A donor in a parabolic well

The confinement has ω_z = 2. In effective atomic units and without spin, H = ½p² + 2z² − 1/r. Enclose E, the lowest level with L_z = m = 0 and even parity under z → −z, in the 3D continuum.

Bounds, including intermediate ones, are rounded outwards (lower ones down, upper ones up). Gaps and percentages come from the printed numbers.

Expanded, H = H₀ − 1/r with H₀ = ½p² + 2z². Its spectrum in the sector starts at E₀ = 0.5·2 = 1.

Dropping the harmonic terms leaves the Coulomb level n = 1, so E ≥ −1/2. Giving 0.36p² to the attraction puts its level n = 1 at −0.5/0.72. Then H₀ − 0.36p² starts at 1·√0.28 ≥ 0.5291. Together, E ≥ −0.1654. From above, the trial function e^(−λr) with nℓ = 1s has ⟨H⟩ = 0.5λ² − λ + 2/λ², and λ = 1.7 gives E ≤ 0.4371.

To prove E ≥ ε, show that H − ε has no negative eigenvalue. For a share t of the kinetic energy, write H − ε = [t(p² + λ²)/2 − 1/r] + W. The bracket is diagonal in the Sturmians, which are Coulomb functions with the common exponent λ and ⟨1/r⟩ = 1. Its entries are tλn − 1, with n = radial nodes + ℓ + 1, so only the first few are negative. If W ≥ 0, then W ≥ WP(PWP)⁻¹PW for any projector P (Aronszajn), and with P on a few Sturmians that leaves a finite matrix. For one function φ, with w = ⟨s, Wφ⟩ on each Sturmian s, the determinant changes sign, so that one negative eigenvalue is lifted, if ⟨φ, Wφ⟩ + Σw²/(tλn − 1) < 0. Sturmians left out of a table have w = 0.

Take t = 0.39, λ = 2 and ε = 0. Then H₀ − 0.195p² starts at 1·√0.61 ≥ 0.78102. That is at least ε + tλ²/2 = 0.78, so W ≥ 0. For the single Sturmian φ with nℓ = 1s,
  Wφ = [1.22/r − 2 + 2z²]φ.
The table has each operator's element between s and φ at λ = 1. By scaling, w is their sum with the weights −2/2 = −1 and 2/2³ = 0.25, plus 1.22 for s = φ.
s (nℓ) | overlap | z² | w | tλn − 1 | w²/(tλn − 1)
1s | 1 | 1 | 0.4700 | −0.22 | −1.004
2s | −√2/2 | −3√2/2 | 0.1768 | 0.56 | 0.05582
3s | 0 | √3 | 0.4330 | 1.34 | 0.1399
3d | 0 | √6 | 0.6124 | 1.34 | 0.2799
4s | 0 | −1/2 | −0.1250 | 2.12 | 0.007370
4d | 0 | −1 | −0.2500 | 2.12 | 0.02948
The last column and ⟨φ, Wφ⟩ = 0.4700 add up to −0.022 < 0. That lifts the bracket's only negative entry, so E ≥ 0.

A mixture φ = Σ c·s does better, at t = 0.24, λ = 2.5 and ε = 0.09. Then H₀ − 0.12p² starts at 1·√0.76 ≥ 0.87177. That covers ε + tλ²/2 = 0.84. With ⟨X⟩ for ⟨s, Xφ⟩ at λ = 2.5,
  w = ⟨s, Wφ⟩ = 1.9·n·c − 3.215⟨1⟩ + 2⟨z²⟩.
s (nℓ) | c | ⟨1⟩ | ⟨z²⟩ | w | tλn − 1 | w²/(tλn − 1)
1s | 10 | 4.8485 | 0.89053 | 5.1931 | −0.4 | −67.421
2s | −3 | −5.22843 | −2.14739 | 1.1146 | 0.2 | 6.2117
3s | 0 | 1.46969 | 2.08462 | −0.55581 | 0.8 | 0.386
3d | −1 | −1.2000 | 1.8224 | 1.8028 | 0.8 | 4.0626
4s | 0 | 0 | −0.75804 | −1.5161 | 1.4 | 1.6418
4d | 0 | 0.48990 | −0.54473 | −2.6645 | 1.4 | 5.0711
5s | 0 | 0 | −0.046964 | −0.093928 | 2 | 0.00441
5d | 0 | 0 | −0.41377 | −0.82754 | 2 | 0.342
5g | 0 | 0 | −1.1242 | −2.2484 | 2 | 2.5277
6s | 0 | 0 | 0.064000 | 0.12800 | 2.6 | 0.00630
6d | 0 | 0 | 0.18815 | 0.37630 | 2.6 | 0.0545
6g | 0 | 0 | 0.35551 | 0.71102 | 2.6 | 0.194
Here Σ cw = 46.78 and the last column sums to −46.92. Their total is negative, so E ≥ 0.09.

Now P takes all Sturmians with n ≤ N. The upper bound is Rayleigh–Ritz's in the same shells, with its own λ, and both are checked in interval arithmetic.
N | functions | λ | t | lower | upper | gap/binding | seconds, given λ
1 | 1 | 2.1 | 0.36 | 0.00 | 0.44 | 0.52 | 0.008
2 | 2 | 2.9 | 0.206 | 0.02 | 0.35 | 0.39 | 0.009
3 | 4 | 2.4 | 0.26 | 0.105 | 0.193 | 0.10 | 0.008
5 | 9 | 3 | 0.17 | 0.134 | 0.1595 | 0.030 | 0.009
7 | 16 | 3 | 0.169 | 0.1490 | 0.1540 | 0.0059 | 0.01
10 | 30 | 3 | 0.168 | 0.15148 | 0.15249 | 0.0012 | 0.01
14 | 56 | 3 | 0.168 | 0.152078 | 0.152162 | 9.9e-5 | 0.02
20 | 110 | 4 | 0.099 | 0.1521372 | 0.15214028 | 3.6e-6 | 0.02
28 | 210 | 4 | 0.099 | 0.152139759 | 0.152139798 | 4.6e-8 | 0.06
The binding energy obeys 0.847860202 ≤ E₀ − E ≤ 0.847860241, and relative gaps use its lower end. The earlier lower bounds fall short of the best upper one by 77% (free atom), 37% (shared kinetic energy), 18% (one-function projection) and 7.3% (mixture). For a host like InP (mass 0.08, permittivity 12.5) the energy unit is 13.9 meV, so this level lies about 11.8 meV below E₀.

Keeping only the lowest angular momenta, at N = 14 and the same λ, with t searched afresh:
max ℓ | its weight in ψ at N = 28 (uncertified) | lower | upper
0 | 0.9265 | 0.04 | 0.34
2 | 0.0652 | 0.127 | 0.182
4 | 0.0071 | 0.1457 | 0.1582
6 | 0.0010 | 0.1503 | 0.1535
8 | 1.7e-4 | 0.15160 | 0.15247

The best Ritz function's moments (uncertified), with the first trial's in brackets, are ⟨1/r⟩ ≈ 1.38 (1.70), ⟨x² + y²⟩ ≈ 1.25 (0.692) and ⟨z²⟩ ≈ 0.211 (0.346).

Other levels, bounded the same way:
sector | level | lower | upper | level − E ≥ | ≤
m = 0, odd in z | 1 | 2.46953 | 2.46954 | 2.31739 | 2.31741
m = 1, even in z | 1 | 0.79596 | 0.79612 | 0.64382 | 0.64399
m = 1, odd in z | 1 | 2.8153 | 2.8167 | 2.6631 | 2.6646

Varying a factor on the confining frequencies:
factor | E₀ | binding at least | at most
0.3 | 0.3 | 0.68182 | 0.68183
0.7 | 0.7 | 0.79346 | 0.79347
1 | 1 | 0.84786 | 0.84787
1.4 | 1.4 | 0.90236 | 0.90239